Local energies of the spin-½ Heisenberg bond-alternating chain

Each cell n ∈ ℤ has spins aₙ and bₙ of length ½ (ħ = 1), and

H = Σₙ [aₙ·bₙ + 0.25 bₙ·aₙ₊₁].

Bound the ground-state energy per cell, e, by Barta's inequality with Jastrow functions.

Bounds are rounded outwards (lower ones down, upper ones and ⟨H⟩ up). Gaps come from the printed bounds.

Turning every aₙ by π about z leaves no positive off-diagonal element. The ground state is then nonnegative, so for any ψ > 0, e is an average of the local energy Hψ/ψ per cell over configurations, and at least its minimum. A pattern lists the sites in the order a₁, b₁, a₂, … and repeats.

For ψ = 1 the local energy is 0.3125 on ↑↑, −0.9375 on ↑↓, −0.3125 on ↑↑↑↓, 0.0625 on ↑↑↓↓, −0.6875 on ↑↓↓↑ and −37/48 on ↑↓↑↓↓↑, and a search of all patterns finds nothing lower than −0.9375.

For ψ = Πₙ u^(2 aᶻₙbᶻₙ) v^(2 bᶻₙaᶻₙ₊₁), lowering aᶻₙ and raising bᶻₙ multiplies ψ by v^(−2bᶻₙ₋₁ + 2aᶻₙ₊₁); lowering bᶻₙ and raising aᶻₙ₊₁, by u^(−2aᶻₙ + 2bᶻₙ₊₁) (with the values before the move).

pattern | local energy | at u = 4/11, v = 14/15
↑↑ | 0.3125 | 0.3125
↑↓ | −0.3125 − 0.5v² − 0.125u² | −0.7646
↑↑↑↓ | −0.3125 | −0.3125
↑↑↓↓ | 0.1875 − 0.125u⁻² | −0.7578
↑↓↓↑ | −0.1875 − 0.5v⁻² | −0.7615
↑↓↑↓↓↑ | −0.5625 − (1/6)v⁻² − (1/24)u² | −0.7593

Each piece of the local energy depends on at most four consecutive spins, so a configuration is a path through overlapping words, and the lowest is a cycle. The table shows a few, including the lowest from a search of them all, the pattern ↑↓, so e ≥ −0.7646.

A matrix-product state of bond dimension 16 gives e ≤ −0.756254. Each row below optimizes one factor for every product of z components of its type and of even degree. Distances count places in the order above. The factors printed above were simplified, so a row of the same type can do better. A gap is the distance to −0.756254 as a fraction of |e| ≈ 0.756254.

products | factors | e ≥ | gap | some lowest patterns | ⟨H⟩ in ψ | time
pairs, distance ≤ 1 | 2 | −0.7632 | 0.92% | ↑↓, ↓↑, ↑↑↓↓ | −0.663 | 0.01 s
pairs, distance ≤ 2 | 4 | −0.7632 | 0.92% | ↑↓, ↓↑, ↑↑↓↓ | −0.595 | 0.01 s
pairs, distance ≤ 3 | 6 | −0.7581 | 0.24% | ↑↓, ↓↑, ↑↑↓↓ | −0.696 | 0.02 s
pairs, distance ≤ 4 | 8 | −0.7580 | 0.23% | ↑↓, ↓↑, ↑↑↓↓ | −0.695 | 0.02 s
pairs, distance ≤ 5 | 10 | −0.7580 | 0.23% | ↑↓, ↓↑, ↑↑↓↓ | −0.691 | 0.06 s
pairs, distance ≤ 6 | 12 | −0.7580 | 0.23% | ↑↓, ↓↑, ↑↑↓↓ | not computed | 0.2 s
degree ≤ 4, distance ≤ 3 | 8 | −0.75675 | 0.066% | ↑↓, ↓↑, ↑↓↓↑ | −0.697 | 0.03 s
degree ≤ 4, distance ≤ 4 | 16 | −0.75675 | 0.066% | ↑↓, ↓↑, ↑↑↓↓↑↓ | −0.714 | 0.08 s

So local energies and that state give −0.75675 ≤ e ≤ −0.756254. The lower bound comes from the optimized factors of the row “degree ≤ 4, distance ≤ 3”, by a separate certificate that is not printed. For comparison, locally translation-invariant density matrices on ten spins give e ≥ −0.756259 (0.4 s). Altogether, with those density matrices, −0.756259 ≤ e ≤ −0.756254.